Quantum Max Cut on a graph with 6 vertices and 10 edges, with weights

On 6 qubits, hᵢⱼ = (1 − SWAPᵢⱼ)/2 projects on a singlet. Bound the top eigenvalue λ of Σ w hᵢⱼ over the 10 edges:
w = 3 on 1–2, 2–5, 5–6
w = 2 on 1–3, 1–4, 3–6, 4–6
w = 1 on 2–3, 3–4, 4–5

Bounds are rounded outwards (lower ones down, upper ones up). Percentages come from the printed bounds, and the share of λ that the matching achieves is rounded down.

Any state's score bounds λ from below. A maximum cut, {1,3,5} | {2,4,6}, misses 1–3, 4–6, and scores 16/2 as a product state. Singlets on the matching 1–2, 3–4, 5–6 leave 1/4 on the other edges, and score 7 + 13/4 = 10.25.

From above, a star of d edges has Σh ≤ (d+1)/2, so the positive parts of 2⟨h⟩ − 1 form a fractional matching. Its dual, yᵢ + yⱼ ≥ w with y = 3/2 on {1,2,5,6} and 1/2 on {3,4}, gives λ ≤ (20 + 7)/2 = 13.5.

Squares of Hermitian operators are nonnegative, and expand by h² = h and {hᵢⱼ, hᵢₖ} = (hᵢⱼ + hᵢₖ − hⱼₖ)/2. Images are under (1 6)(2 5)(3 4).
  (2 − (h₁₂ + h₁₃ + h₁₄))² = 4 − 2(h₁₂ + h₁₃ + h₁₄) − 0.5(h₂₃ + h₂₄ + h₃₄), weight 47, 2 images
  (10 − 5(h₁₂ + h₁₃) − 6h₁₄)² = 100 − 47.5(h₁₂ + h₁₃) − 54h₁₄ − 12.5h₂₃ − 15(h₂₄ + h₃₄), weight 2, 2 images
  (4 − 2h₁₂ − h₂₃ − 3h₂₅)² = 16 − 8h₁₂ − 4.5h₂₃ − 10.5h₂₅ − h₁₃ − 3h₁₅ − 1.5h₃₅, weight 10, 2 images
  (8 − 4h₁₂ − h₂₃ − 6h₂₅)² = 64 − 34h₁₂ − 10h₂₃ − 45h₂₅ − 2h₁₃ − 12h₁₅ − 3h₃₅, weight 1, 2 images
The weighted sum is ≥ 0, with constant 2×47×4 + 2×2×100 + 2×10×16 + 2×64 = 1224. Dropping non-edges, each coefficient of −h should reach 101w:
  1–2, 5–6: 47×2 + 2×47.5 + 10×8 + 34 = 303
  1–3, 4–6: 47×2 + 2×47.5 + 10×1 + 2 = 201, short by 1 each
  1–4, 3–6: 47×2 + 2×54 = 202
  2–3, 4–5: 47×0.5 + 2×12.5 + 10×4.5 + 10 = 103.5
  2–5: 2×10×10.5 + 2×45 = 300, short by 3
  3–4: 2×47×0.5 + 2×2×15 = 107
Since h ≤ 1, λ ≤ (1224 + 5)/101 < 12.1684.

Diagonalization certifies 11.60249 ≤ λ ≤ 11.60250. Measured from the lower end, the stars are 16% off and these squares 4.9%. At level k of a hierarchy, a semidefinite program finds the best sum of squares of degree-k polynomials in Paulis or swaps:
  Pauli level 1 (9 moments): λ ≤ 14.7100, 27% off
  swap level 1 (36 moments): λ ≤ 11.6202, 0.15% off
  Pauli level 2 (36 moments): λ ≤ 11.60250, <0.001% off
  swap level 2 (47 moments, 0.1 s): λ ≤ 11.60250, <0.001% off

Uncertified ⟨h⟩ at swap level 1 (in brackets, the top eigenstate), for one edge of each symmetry class: 0.52 (0.49) on 1–2, 0.35 (0.36) on 1–3, 0.87 (0.88) on 1–4, 0.47 (0.48) on 2–3, 0.82 (0.83) on 2–5, 0.21 (0.20) on 3–4. The relaxation puts 4.019 on the 10 pairs within {1,2,3,5,6}, where a total spin ≥ 1/2 allows (5 − 1)(5 + 3)/8 = 4. That constraint with its symmetry images gives 11.6048, closing 87% of the gap.

Total spin 3 scores 0. For each lower total spin S, the top eigenvalue, and its bound from swap level 1 with ⟨hS²⟩ = S(S+1)⟨h⟩ imposed:
  S = 2, irrep [5,1], dimension 6 − 1 = 5: 6; bound 6.001
  S = 1, irrep [4,2], dimension 15 − 6 = 9: 10.154; bound 10.202
  S = 0, irrep [3,3], dimension 20 − 15 = 5: x/2 ≈ 11.602, where x⁴ − 64x³ + 1460x² − 13940x + 47052 = 0; bound 11.605
Only S = 0 has a bound reaching λ.

By the printed squares alone, the matching achieves 10.25/12.1684 ≥ 84.2% of λ.